Weighted clusters for the mixed-spin (1/2, 1) Heisenberg model on a bond-depleted body-centred cubic lattice, J = (1, 0.6, 0.2, 0.2)

Spins 1/2 (A sites) and 1 (B sites) sit on an infinite body-centred cubic lattice with 1/5 of its bonds removed. Its 3D cell has five sites (A1 to A4, B), and A2(−1,0,0) is A2 shifted by (−1,0,0) cells. Each cell's 16 bonds form four symmetry classes:
class 1, J₁ = 1: A1–A2, A1–A2(−1,0,0), A3–A4, A3–A4(1,0,0) (making chains)
class 2, J₂ = 0.6: A1–A3, A1–A4(0,−1,0), A2–A3(−1,0,−1), A2–A4(1,−1,−1) (making chains)
class 3, J₃ = 0.2: A1–A3(−1,0,0), A1–A4(1,−1,0), A2–A3(0,0,−1), A2–A4(0,−1,−1) (making chains)
class 4, J₄ = 0.2: A1–B(0,−1,0), A2–B, A3–B, A4–B(0,0,1) (making four-arm stars)
H = Σ J Sᵢ·Sⱼ counts each bond once, with ħ = 1. Bound the ground-state energy per site, e.

Bounds are rounded outwards (lower ones down, upper ones up). Unless stated otherwise, gaps and percentages come from the printed numbers.

Let c₁, c₂, c₃, c₄ be the means of ⟨S·S⟩ over each class. Then e = 0.8 c₁ + 0.48 c₂ + 0.16 c₃ + 0.16 c₄. Adding angular momenta shows 2c₁ + 2c₂ ≥ −3/2 on a four-arm star (A1, A2, A3, A2(−1,0,0), A4(0,−1,0)), 2c₁ + 2c₃ ≥ −3/2 on a four-arm star (A1, A2, A2(−1,0,0), A3(−1,0,0), A4(1,−1,0)) and 2c₁ + c₂ + c₄ ≥ −7/4 on a four-arm star (A1, A2, A3, A2(−1,0,0), B(0,−1,0)). Multiplying by 0.16, 0.08 and 0.16 and summing gives e ≥ −0.6400.

Any state bounds e from above. These repeat a unit along the given cell vectors, perhaps with commuting or disjoint gates on top, so that interval arithmetic can evaluate them on the infinite lattice.
optimized unit | repeated by | e ≤
ten unentangled spins | (1,0,0) (1,−1,1) (0,1,1) | −0.44 + 10⁻⁶
ten spins with 32 commuting gates exp(−iθSᶻSᶻ), one a bond, in local axes | (1,0,0) (1,−1,1) (0,1,1) | −0.5261
one 16-site and four 1-site clusters | (2,0,0) (1,−1,1) (0,1,1) | −0.4977
one 16-site and four 1-site clusters joined by four 4-site and one 3-site gate | (2,0,0) (1,−1,1) (0,1,1) | −0.5219

For Anderson's cluster bound, spread one cell's total couplings, 4 for c₁, 2.4 for c₂, 0.8 for c₃ and 0.8 for c₄, over the matching terms in a cluster, to make an operator W. Averaged over its symmetry copies, ⟨W⟩ = 5e in the ground state, so e ≥ λ/5 for its lowest eigenvalue λ. The weights can be tuned, and other terms added with weights that cancel over equivalent places, since neither changes that average. These are six of 47 clusters tried with tuned weights, each the best trade-off of bound and simplicity in its size range, except V, picked as a weaker contrast:
I, a class-1 bond with five of its twelve neighbours: A1, A2, A1(1,0,0), A3, A2(−1,0,0), A4(0,−1,−1), B(0,−1,0)
II, a class-1 bond with seven of its twelve neighbours: A1, A2, A1(1,0,0), A3, B, A2(−1,0,0), A4(0,−1,−1), A3(−1,0,−1), A4(1,−1,0)
III, A1 with its seven neighbours and three further sites: A1, A2(−1,0,0), A2, A3(−1,0,0), A3, A4(0,−1,0), A4(1,−1,0), A2(0,0,1), B(0,−1,0), A1(−1,0,0), A1(1,0,0)
IV, A1 with its seven neighbours and five further sites: A1, A2(−1,0,0), A2, A3(−1,0,0), A3, A4(0,−1,0), A4(1,−1,0), A2(0,0,1), B(0,−1,0), A1(−1,0,0), A1(1,0,0), A3(0,−1,0), A4
V, B with its four neighbours and eight further sites: B, A2, A3, A1(0,1,0), A4(0,0,−1), A1, A4, A2(−1,1,0), A3(−1,0,−1), A1(1,0,0), A2(0,1,0), A3(0,0,−1), A4(1,0,0)
VI, B with its four neighbours and nine further sites: B, A2, A3, A1(0,1,0), A4(0,0,−1), A1, A4, A2(−1,1,0), A3(−1,0,−1), A2(−1,0,0), A3(−1,0,0), A1(−1,1,0), A4(−1,0,−1), B(−1,0,0)

The table has certified lower bounds on e, with the number of free weights in brackets. The gap is from a row's best bound to the best trial state's energy, relative to that energy's magnitude, 0.5261.
cluster | sites | bonds by class | equal weights | tuned weights | added pair terms | added four-site terms | gap | seconds
I | 7 | 3+2+2+2 | −0.7039 | −0.6502 (5) | −0.6501 (7) | −0.6501 (10) | 24% | 0.1
II | 9 | 3+4+4+2 | −0.6655 | −0.6126 (9) | −0.6111 (14) | −0.6111 (29) | 16% | 0.5
III | 11 | 4+6+6+1 | −0.6632 | −0.5788 (13) | −0.5752 (29) | not run | 9.3% | 2
IV | 13 | 8+6+6+2 | −0.6458 | −0.5769 (18) | −0.5738 (48) | not run | 9.1% | 12
V | 13 | 8+4+4+4 | −0.6066 | −0.6053 (1) | −0.6030 (3) | not run | 15% | 1
VI | 14 | 8+4+4+8 | −0.6420 | −0.6346 (2) | −0.6331 (4) | not run | 20% | 11
On IV, tuned weights close 58% of the gap from −0.6458 and added pair terms 2.6%. The 13 sites of IV beat the 14 of VI by 0.0593.

Number the sites of III from 1 to 11. Each row's terms share its weight evenly.
for | terms | equal weight | mean in a ground state of that W | tuned weight
c₁ | 1–2 | 1 | −0.272 | 1.81
c₁ | 1–3 | 1 | −0.272 | 1.81
c₁ | 2–10 | 1 | −0.609 | 0.19
c₁ | 3–11 | 1 | −0.609 | 0.19
c₂ | 1–5 | 0.4 | −0.260 | 1.17
c₂ | 1–6 | 0.4 | −0.260 | 1.17
c₂ | 4–8 | 0.4 | −0.448 | 0.02
c₂ | 4–10 | 0.4 | −0.272 | 0.01
c₂ | 7–8 | 0.4 | −0.448 | 0.02
c₂ | 7–11 | 0.4 | −0.272 | 0.01
c₃ | 1–4 | 2/15 | −0.193 | 0.52
c₃ | 1–7 | 2/15 | −0.193 | 0.52
c₃ | 5–8 | 2/15 | −0.245 | −0.02
c₃ | 5–11 | 2/15 | −0.201 | −0.1
c₃ | 6–8 | 2/15 | −0.245 | −0.02
c₃ | 6–10 | 2/15 | −0.201 | −0.1
c₄ | 1–9 | 0.8 | −0.750 | 0.8
Equal weights let c₁ be −0.609 on 3–11 but −0.272 on the equivalent 1–2. Tuning gives these two terms the weights 0.19 and 1.8, and both means become −0.388 in a mixture of the tuned W's lowest states. For total Sᶻ = 0, 1, 2, 3, 4, W's lowest levels are −2.8937, −2.8937, −2.8937, −2.8921, −2.8385, and no other sector goes below the least of them. With these rounded weights, interval Cholesky factorization proves W ≥ −2.8938, so e ≥ −0.5788.

That optimum still tells apart operators that the lattice makes equivalent. Added terms equalize the sets (a) and (b) in turn, each the best of up to four tried, using six of the 16 further free weights.
set | added terms | mean just before its turn | weight
(a) | S·S on 1–8 | 0.183 | −0.576
(a) | S·S on 4–6 | 0.242 | 0.288
(a) | S·S on 5–7 | 0.242 | 0.288
(b) | S·S on 1–10 | 0.240 | −0.501
(b) | S·S on 1–11 | 0.240 | −0.485
(b) | S·S on 2–3 | 0.242 | 0.941
(b) | S·S on 4–5 | 0.241 | 0.022
(b) | S·S on 6–7 | 0.241 | 0.023
The 17 earlier weights are now 1.92, 1.916, 0.082, 0.082, 1.245, 1.246, −0.04, −0.005, −0.04, −0.006, 0.615, 0.616, −0.117, −0.098, −0.117, −0.099, 0.8. With this rounding, W ≥ −2.8767, so e ≥ −0.5754, a gain of 0.0034. With unrounded weights, the two steps bring 93% and 7% of the gain. The table's −0.5752 comes from a separate certificate, with all 29 free weights tuned to seven decimals.

The best lower bound is the table's entry for IV with added pair terms, whose certificate isn't printed. So −0.5738 ≤ e ≤ −0.5261, which is 0.0861 to 0.1338 below the unentangled state's −0.44. Quantum Monte Carlo on 1440 sites at temperature 1/20 gives an uncertified −0.5347 ± 0.0001, 82% of the way from the lower bound to the upper.
uncertified mean | optimum of cluster IV | best trial state | difference × coefficient in e
c₁ | −0.3785 | −0.3484 | 0.0241
c₂ | −0.3045 | −0.2694 | 0.0168
c₃ | −0.2433 | −0.2183 | 0.0040
c₄ | −0.5370 | −0.5200 | 0.0027
The last column adds up to 0.0476, which differs from cluster IV's gap of 0.0477 owing to rounding.

Retuning cluster IV, without added terms, at other values of J₃ gives these bounds, beside its uncertified means:
J₃ | e ≥ | c₁ | c₂ | c₃ | c₄
−0.4 | −0.5176 | −0.35 | −0.30 | 0.02 | −0.53
−0.2 | −0.5210 | −0.38 | −0.30 | −0.07 | −0.53
0 | −0.5435 | −0.39 | −0.30 | −0.18 | −0.54
0.4 | −0.6170 | −0.37 | −0.30 | −0.27 | −0.54
0.6 | −0.6624 | −0.36 | −0.30 | −0.30 | −0.53
1 | −0.7662 | −0.34 | −0.28 | −0.35 | −0.51
Used as a trial state at another J₃, the original ground state has energy e + (0.8 c₃)(J₃ − 0.2), which can't be below that row's bound. Since e ≤ −0.5261, J₃ = 1 gives c₃ ≥ (−0.7662 + 0.5261)/0.64 ≥ −0.376 and J₃ = −0.4 gives c₃ ≤ (−0.5176 + 0.5261)/(−0.48) ≤ −0.017.